10 repelling beads joined by 13 springs into two beads bridged by strands of 1, 3, 3, 3 and 3 springs

Classical beads a to j move in three dimensions. Each of the springs ab, ad, bc, bf, bh, bj, cd, ce, cg, ci, ef, gh, ij has the energy r²/2, and each of the 45 pairs of beads adds 1/r, r being their distance. Springs can cross. Enclose the lowest energy E₀.

Bounds are rounded outwards (lower ones down, upper ones up), the best c down, and energies in other dimensions up. Unless stated otherwise, gaps come from the printed bounds.

For any w > 0, 1/r ≥ m(w) − wr²/2 with m = (3/2)w^(1/3), and equality at w = 1/r³. Giving each pair a weight w leaves Σ m(w) plus a quadratic form in the positions, with the matrix Ω = L − L(w), where L is the springs' graph Laplacian and L(w) that of the weights. So Ω ⪰ 0 proves E₀ ≥ Σ m(w).

Equal weights. The degrees are 2, 5, 5, 2, 2, 2, 2, 2, 2, 2, and det(λ − L) = λ(λ − 1)³(λ − 2)(λ − 3)³(λ − 5)(λ − 7). Its lowest nonzero root, 1, must cover the eigenvalue 10w of L(w), so w = 0.1 and E₀ ≥ 31.33.

Paths. There are 13, 20, 12 pairs at graph distances D = 1, 2, 3. Try w = c/D³. By Cauchy–Schwarz a pair's r² is at most D times the sum of r² along a shortest path, so it loads each spring there by c/D², shared equally among such paths. The loads, divided by c, are
bc: 1 + 4/4 + 4/9 = 2.4444
ab bf bh bj cd ce cg ci: 1 + 4/4 + 3/9 = 2.3333
ad ef gh ij: 1 + 1/4 + 2/9 = 1.4722
Loads up to 1 keep Ω ⪰ 0, so c ≈ 0.4091. The unrounded c gives m ≈ 1.1135, 0.5568, 0.3712 and E₀ ≥ 30.06. Testing Ω directly allows c = 0.5639, for 33.45.

Free weights. E is convex in the Gram matrix of the beads, so its minimum in 9 dimensions is easy to find, and its unrounded distances give the best w, here rounded down.
pairs | D | r | w | m | r in 3D
ab bf bh bj cd ce cg ci | 1 | 1.450 | 0.328 | 1.0345 | 1.46
ad ef gh ij | 1 | 1.153 | 0.652 | 1.3007 | 1.16
bc | 1 | 1.244 | 0.519 | 1.2054 | 1.25
ac bd be bg bi cf ch cj | 2 | 1.880 | 0.15 | 0.7970 | 1.89
af ah aj de dg di eg ei fh fj gi hj | 2 | 2.366 | 0.0754 | 0.6337 | 2.06–2.91
ae ag ai df dh dj eh ej fg fi gj hi | 3 | 2.632 | 0.0548 | 0.5698 | 2.36–3.13
Ω has the diagonal 0.479, 2.569, 2.569, 0.479, 0.479, 0.479, 0.479, 0.479, 0.479, 0.479, and exact elimination finds only the positive pivots 0.479, 1.63, 2.48, 0.002, 0.270, 0.002, 0.204, 0.001, 0.006. So E₀ ≥ 35.50. Weights of 14 digits (0.02 s) give 35.51, and with the best of 150 descents in 3D,
35.51 ≤ E₀ ≤ 35.86.

Relative to the upper bound, the gap is 13% with equal weights, 16% with paths, 6.7% with the best c and 0.98% with free weights. The relaxed optimum spans 4 dimensions (numerically), with Σx² = 5.60, 5.60, 5.60, 3.43 along its principal axes. The trial has Σx² = 8.47, 8.47, 3.48. Of the gap, from unrounded values, under 0.1% is the quadratic form Ω, and the tangents lose over 99.9%, led by the rows of af (62.8%) and ae (37.0%). The best energies found in 1D (47.54) and in 2D (37.45) obey the same bound.